Four bosons in a triple well, in one dimension

Four bosons (ħ = m = 1) move in the continuum on the whole line, in the potential v(x) = −5/cosh²((x + 2)/0.75) − 5/cosh²(x/0.75) − 5/cosh²((x − 2)/0.75). They have the Gaussian repulsion w(r) = exp(−r²). E is the lowest level, and E′ the second level.

Bounds, including those on v, orbital energies and Onsager's cost, are rounded outwards (lower ones down, upper ones up). Gaps and the percentage recovered come from the printed numbers.

Cutting the line at ±6 with Neumann conditions can only lower E, and v ≥ −0.001 outside. With one, two, three or four particles out there, their repulsion dropped and the rest bounded as below, the energy is at least −10.716 − 0.001 = −10.717, −7.363 − 2 × 0.001 = −7.365, −3.813 − 3 × 0.001 = −3.816 or −4 × 0.001 = −0.004. So a lower bound for |x| < 6 holds on the whole line, up to −10.717.

Inside the cuts, orbitals 1 to 3 have energies of at least −3.813, −3.505, −3.267. Dropping w gives E ≥ −4 × 3.813 = −15.252.

Onsager: w is positive definite, so the four particles with countercharges 1.1, 1.4 and 1.1 at −2, 0 and 2 have energy ≥ 0, self-terms included. In place of their repulsion, v gains 1.1w(|x + 2|) + 1.4w(|x|) + 1.1w(|x − 2|), at a cost of ½(4 + 1.1² + 1.4² + 1.1²)w(0) + 3.08w(2) + 1.21w(4) ≤ 4.247. The new levels inside the cuts give E ≥ −4 × 2.668 − 4.247 = −14.919, recovering 22% of w's effect (about 1.52).

A preliminary trial state gives E ≤ −13.73. Bazley's inequality w ≥ P[P(w + c)⁻¹P]⁻¹P − c holds for any projection P and shift c > 0. If P keeps the orbital products with energy under the cutoff −13.73 + 6c, all others stay at or above −13.73, and a finite matrix gives the bound. Projected singly, the pairs in the orbitals (1,1,1,1), even or odd under exchange, would trade means for harmonic means:
pair | number | ⟨w⟩ | 1/⟨1/(w + 0.2)⟩ − 0.2
(1,1) even | 6 | 0.416 | 0.191
First order is about −15.252 + 6 × 0.416 ≈ −12.756. The cutoff −12.53 keeps 17 states and gives −13.872. The best trial state's main configurations in the first eight orbitals have these uncertified weights.
orbitals | energy | in that matrix's lowest state | in the best trial state
(1,1,1,1) | −4 × 3.813 = −15.252 | 0.4614 | 0.4478
(1,1,1,3) | −3 × 3.813 − 3.267 = −14.706 | 0.3056 | 0.3044
(1,1,2,2) | −2 × 3.813 − 2 × 3.505 = −14.636 | 0.1990 | 0.2062
(1,3,3,3) | −3.813 − 3 × 3.267 = −13.614 | 0.0240 | 0.0218
(2,2,2,2) | −4 × 3.505 = −14.020 | 0.0038 | 0.0037
(1,2,2,3) | −3.813 − 2 × 3.505 − 3.267 = −14.090 | 0.0029 | 0.0033
(1,1,3,3) | −2 × 3.813 − 2 × 3.267 = −14.160 | 0.0015 | 0.0030
all others | – | 0.0018 | 0.0098

Rayleigh–Ritz with walls at ±6 gives upper bounds, and gaps are relative to w's effect, 1.52.
c | cutoff | Neumann states | lower | upper | gap | time
0.2 | −12.53 | 17 | −13.88 | −13.70 | 12% | 30 ms
0.5 | −10.73 | 43 | −13.790 | −13.722 | 4.5% | 30 ms
1 | −7.73 | 159 | −13.7404 | −13.7337 | 0.44% | 50 ms
2 | −1.73 | 909 | −13.73529 | −13.73481 | 0.032% | 0.32 s
So −13.73529 ≤ E ≤ −13.73481. The trial state has ⟨Σw⟩ ≈ 1.14 and largest natural occupations 3.362, 0.443, 0.189, 0.005, with 1.237, 1.526 and 1.237 particles nearest to x = −2, 0 and 2.

The same method encloses the other states.
state | bound without w (inside the cuts) | main orbitals and weight | lower | upper | minus E
second level | −14.944 | (1,2,2,2), 44% | −13.25548 | −13.25485 | [0.47933, 0.48044]
third level | −14.706 | (1,2,2,3), 35% | −12.84550 | −12.84456 | [0.88931, 0.89073]

Other repulsions give:
w | E | E′ − E
0.1 exp(−r²) | [−15.01964, −15.01961] | [0.29964, 0.29975]
0.25 exp(−r²) | [−14.73393, −14.73370] | [0.32581, 0.32635]
0.5 exp(−r²) | [−14.35264, −14.35206] | [0.40194, 0.40342]
1.5 exp(−r²) | [−13.1924, −13.1898] | [0.4887, 0.4950]